Two qubits with XX coupling, and one mode with transverse coupling

With Pauli matrices X, Y, Z and an untruncated oscillator a, in units of a's quantum,
H = 1.5(Z₁ + Z₂) + 0.25X₁X₂ + a†a + (X₁ + X₂)(a + a†).
Bound the ground energy E from below, by sums of squares and by constraints on the ground state's moments.

Bounds are rounded outwards (lower ones down, upper ones up). Gaps and percentages come from the printed numbers, unless stated otherwise.

H is real and commutes with Z₁Z₂(−1)^(a†a) and the relabelling (2 → 1, 1 → 2). A Ritz state with up to 20 quanta gives E ≤ −4.40462, which is S ≈ 1.39 below the uncoupled level at −3.010. Dropping the square A†A with A = X₁ + X₂ + a leaves −2 + 1.5(Z₁ + Z₂) − 1.75X₁X₂, so E ≥ −5.4732, a gap of 0.77 S.

Any other squares A†A may be dropped too, if what remains acts on the qubits alone. Letting A combine a, a† and qubit operators of the same symmetry gives −4.5809, closing 84% of that gap. Further terms in A, the best pair first, with the runners-up in brackets:
X₁X₂a and X₁X₂a†: −4.4350, 97% closed (in their place, the pair with Z₁Z₂a would reach about −4.5006 and that with Y₁Y₂a −4.5126).

Pruned and rounded, such a certificate is H = R + Σ Qᵢⱼvᵢ†vⱼ, with Q positive semidefinite and given by its lower triangle:
v = (X₁ + X₂, X₁Z₂ + Z₁X₂, a, a†, X₁X₂a, X₁X₂a†),
Q = [1; 0.42, 0.18; 0.5, 0.21, 0.25; −0.5, −0.21, −0.25, 0.25; 0.5, 0.21, 0.25, −0.25, 0.25; 0.5, 0.21, 0.25, −0.25, 0.25, 0.25].
Expanding reproduces H's terms with oscillators, here up to adjoints and relabelling:
X₁a: 0.5 − 0.5 + 0.5 + 0.5 = 1
a†a: 0.25 + 0.25 + 0.25 + 0.25 = 1
iY₁a: 0.21 − 0.21 = 0
X₁Z₂a: 0.21 − 0.21 = 0
a²: −0.25 + 0.25 = 0
X₁X₂a²: 0.25 − 0.25 = 0
X₁X₂a†a: 2·0.25 − 2·0.25 = 0
What remains is R = −2.86 + 0.66(Z₁ + Z₂) − 1.25X₁X₂ − 0.36Y₁Y₂, whose lowest eigenvalue gives E ≥ −4.47. This short version closes 94% of the first gap.

Allowing every A that is linear in the oscillator is the same as minimizing ⟨H⟩ over moments of degree 2 with all ⟨A†A⟩ ≥ 0, and gives −4.4318. An eigenstate also has ⟨[H, O]⟩ = 0, which that optimum violates. Of the most violated cases, these four gain most, with shares from unrounded bounds:
[H, X₁Z₂a] = −Z₂ − iX₁Y₂ − 0.5iY₂a − X₁Z₂a + 3iY₁Z₂a − 2i(X₁Y₂a² + X₁Y₂a†a) has the mean −0.47. Imposed alone, it closes 32% of what is left.
[H, X₁X₂a²] = −2(X₁a + X₂a) − 2X₁X₂a² + 3i(X₁Y₂a² + Y₁X₂a²) has the mean 0.92. Imposed alone, it closes 16% of what is left.
[H, iY₁a] = −Z₁ − iY₁X₂ + 3X₁a − iY₁a − 0.5Z₁X₂a − 2(Z₁a² + Z₁a†a) has the mean 0.47. Imposed alone, it closes 7.9% of what is left.
[H, X₁a] = −1 − X₁X₂ − X₁a + 3iY₁a has the mean −0.016. Imposed alone, it closes under 1% of what is left.
A ground state has ⟨O†[H, O]⟩ ≥ 0 as well, since O cannot lower its energy. One case limits the fourth moment:
O = a²: ⟨2(X₁a†²a + X₂a†²a) + 2a†²a²⟩ ≤ 0.

In the table O runs over the products whose commutator fits the degree, and ⟨Oᵢ†[H, Oⱼ]⟩ is a positive matrix.
constraints | moments | lower bound | gap/S | time
degree 2: squares | 19 | −4.4318 | 0.020 | 10 ms
and [H, O] | 19 | −4.4119 | 0.0052 | 20 ms
and O†[H, O] | 19 | −4.4108 | 0.0044 | 20 ms
degree 4: squares alone | 44 | −4.4318 | 0.020 | 20 ms
and O†[H, O] for O = a² | 44 | −4.4183 | 0.0098 | 30 ms
and [H, O] | 44 | −4.4072 | 0.0019 | 40 ms
and O†[H, O] | 44 | −4.40487* | 1.8e-4 | 0.1 s
*Proved, but the solver was too inaccurate to tell whether these constraints give more.
Squares of degree 4 alone gain nothing, as their quartic terms cannot cancel. The solver's residuals are bounded with the ground state's ‖aᵏψ‖ ≤ 2ᵏ, which follows from taking those powers for O. Maximizing ⟨H⟩ under the last row's constraints gives E ≤ −4.3991 with no trial state.

With ⟨H⟩ held below the Ritz bound, the sixth row encloses these moments of the equal mixture of ground states:
moment | first row's optimum (uncertified) | proved
⟨Z₁⟩ | −0.455 | [−0.46, −0.43]
⟨X₁X₂⟩ | 0.799 | [0.76, 0.80]
⟨X₁a⟩ | −1.590 | [−1.62, −1.54]
⟨a²⟩ | 3.181 | [3.09, 3.23]
⟨a†a⟩ | 3.094 | [2.97, 3.16]